Bounds on BLiH⁷⁺ (isosceles triangle with apex angle 90°, R = 0.8 bohr) carried over from other molecules

Two electrons move in the continuum around fixed nuclei: Li and H are each a distance R from B, at an angle of 90°, where R = 0.8. In atomic units Ĥ = h₁ + h₂ + 1/r₁₂, with h = −∇²/2 − 3/r_Li − 5/r_B − 1/r_H. Energies omit the nuclear repulsion, 5/0.8 + 15/0.8 + 3/1.1314 ≈ 27.652. The point group is Cs, with Li at (0.54, 0, 0), B at (−0.25, −0.13, 0) and H at (−0.38, 0.66, 0). How well do certified results for other charges and sizes bound the energy E of its lowest singlet and triplet, with no new integral?

Bounds are rounded outwards (lower ones down, upper ones up), with L/κ and its weighted sum rounded down and the cost of missing charge up. Percentages come from the printed numbers.

Let another molecule have the certified lower bound L, and fit on some of these centres when enlarged κ times. Scaling gives κT − ΣZ/r + 1/r₁₂ ≥ L/κ with its charges Z, where T is the kinetic energy. From a library of solved molecules of comparable charge and size, a linear program picks some, with weights w that use no more repulsion than Ĥ has (Σw ≤ 1), and leave a share t = 1 − Σwκ ≥ 0 of T. If charges totalling z are missing once w is rounded down, they and tT are bounded like a hydrogenic atom, which costs z²/t for singlets and 5z²/(8t) for triplets. Then E is at least Σ wL/κ less that cost. Each row names a molecule, its charges and the centres that it is put on, and κ is the first two centres' distance here over that in the molecule (rounded up if irrational).

singlets of diatomics | L | κ | Z at Li | Z at B | Z at H | L/κ | w
LiHe³⁺ (3, 2) on B, Li | −10.109 | 0.8/1.5 = 8/15 | 2 | 3 | 0 | −18.955 | 1/3
Be₂⁶⁺ (4, 4) on Li, B | −23.854 | 0.8/1 = 0.8 | 4 | 4 | 0 | −29.818 | 0.25
CB⁹⁺ (6, 5) on B, Li | −51.191 | 0.8/0.6 = 4/3 | 5 | 6 | 0 | −38.394 | 1/6
OC¹²⁺ (8, 6) on B, Li | −84.816 | 0.8/0.5 = 1.6 | 6 | 8 | 0 | −53.010 | 1/12
OC¹²⁺ (8, 6) on B, H | −84.816 | 0.8/0.5 = 1.6 | 0 | 8 | 6 | −53.010 | 1/6
weighted sum |  | 1 | 3 | 5 | 1 | −33.4244 | 1

No charge is missing, so E ≥ −33.4244.

singlets of up to three centres | L | κ | Z at Li | Z at B | Z at H | L/κ | w
BeHeH⁵⁺ (2, 4, 1) on Li, B, H | −19.801 | 0.8/1 = 0.8 | 2 | 4 | 1 | −24.752 | 0.25
BeHe₂⁶⁺ (2, 4, 2) on Li, B, H | −21.882 | 0.8/1 = 0.8 | 2 | 4 | 2 | −27.353 | 0.25
BeLiH⁶⁺ (3, 4, 1) on Li, B, H | −22.142 | 0.8/1 = 0.8 | 3 | 4 | 1 | −27.678 | 0.25
OB¹¹⁺ (8, 5) on B, Li | −80.049 | 0.8/0.5 = 1.6 | 5 | 8 | 0 | −50.031 | 0.25
weighted sum |  | 1 | 3 | 5 | 1 | −32.4535 | 1

No charge is missing, so E ≥ −32.4535. From above, the library's best singlet trial function for this shape, that of BeHeH⁵⁺ (2, 4, 1) on Li, B, H, with κ = 0.8, has T ≤ 13.400, 1/r₁₂ ≤ 2.143 and Σ1/r ≥ 2.175 at Li, 7.239 at B and 2.033 at H, so E ≤ 13.400/0.8² + (2.143 − 3·2.175 − 5·7.239 − 2.033)/0.8 ≤ −32.325.

triplets of diatomics | L | κ | Z at Li | Z at B | Z at H | L/κ | w
LiHe³⁺ (3, 2) on B, Li | −9.062 | 0.8/1.5 = 8/15 | 2 | 3 | 0 | −16.992 | 0.214
Li₂⁴⁺ (3, 3) on Li, B | −12.860 | 0.8/1.25 = 0.64 | 3 | 3 | 0 | −20.094 | 0.357
Be₂⁶⁺ (4, 4) on Li, B | −22.842 | 0.8/1 = 0.8 | 4 | 4 | 0 | −28.553 | 0.035
OC¹²⁺ (8, 6) on B, Li | −74.797 | 0.8/0.5 = 1.6 | 6 | 8 | 0 | −46.749 | 0.226
OC¹²⁺ (8, 6) on B, H | −74.797 | 0.8/0.5 = 1.6 | 0 | 8 | 6 | −46.749 | 0.166
weighted sum |  | 18709/18750 | 2.995 | 4.989 | 0.996 | −30.1349 | 0.998

With z = 0.005 + 0.011 + 0.004 and t = 41/18750, E ≥ −30.1349 − 0.1144 = −30.2493.

triplets of up to three centres | L | κ | Z at Li | Z at B | Z at H | L/κ | w
LiHeH⁴⁺ (2, 3, 1) on Li, B, H | −10.815 | 0.8/1.25 = 0.64 | 2 | 3 | 1 | −16.899 | 5/24
BeHe₂⁶⁺ (2, 4, 2) on Li, B, H | −18.096 | 0.8/1 = 0.8 | 2 | 4 | 2 | −22.620 | 1/3
BeLiH⁶⁺ (3, 4, 1) on Li, B, H | −19.930 | 0.8/1 = 0.8 | 3 | 4 | 1 | −24.913 | 0.125
NBe⁹⁺ (7, 4) on B, Li | −48.038 | 0.8/0.6 = 4/3 | 4 | 7 | 0 | −36.029 | 0.125
OB¹¹⁺ (8, 5) on B, Li | −66.849 | 0.8/0.5 = 1.6 | 5 | 8 | 0 | −41.781 | 5/24
weighted sum |  | 1 | 3 | 5 | 1 | −27.3828 | 1

No charge is missing, so E ≥ −27.3828. From above, the library's best triplet trial function for this shape, that of LiHeH⁴⁺ (2, 3, 1) on Li, B, H, with κ = 0.64, has T ≤ 7.464, 1/r₁₂ ≤ 0.770 and Σ1/r ≥ 2.975 at Li, 3.895 at B and 1.409 at H, so E ≤ 7.464/0.64² + (0.770 − 3·2.975 − 5·3.895 − 1.409)/0.64 ≤ −27.150.

Solving this system directly shows the losses. In brackets is each bound's distance from the direct upper bound, relative to the ionization energy (the ion's ground energy, from a separate trial function, less this level's upper bound: −17.621 + 32.364 = 14.743 for ¹A′, −17.621 + 27.236 = 9.615 for ³A′):

spin | direct enclosure | direct, without electron repulsion | carried lower bounds | carried upper bound
singlet | [−32.3644504, −32.3643931] | −35.250 (20%) | −33.4244 (7.2%), −32.4535 (0.60%) | −32.325 (0.27%)
triplet | [−27.237114, −27.236808] | −28.507 (13%) | −30.2493 (31%), −27.3828 (1.5%) | −27.150 (0.90%)

The carried bounds alone put the triplet at least 4.9422 above the singlet.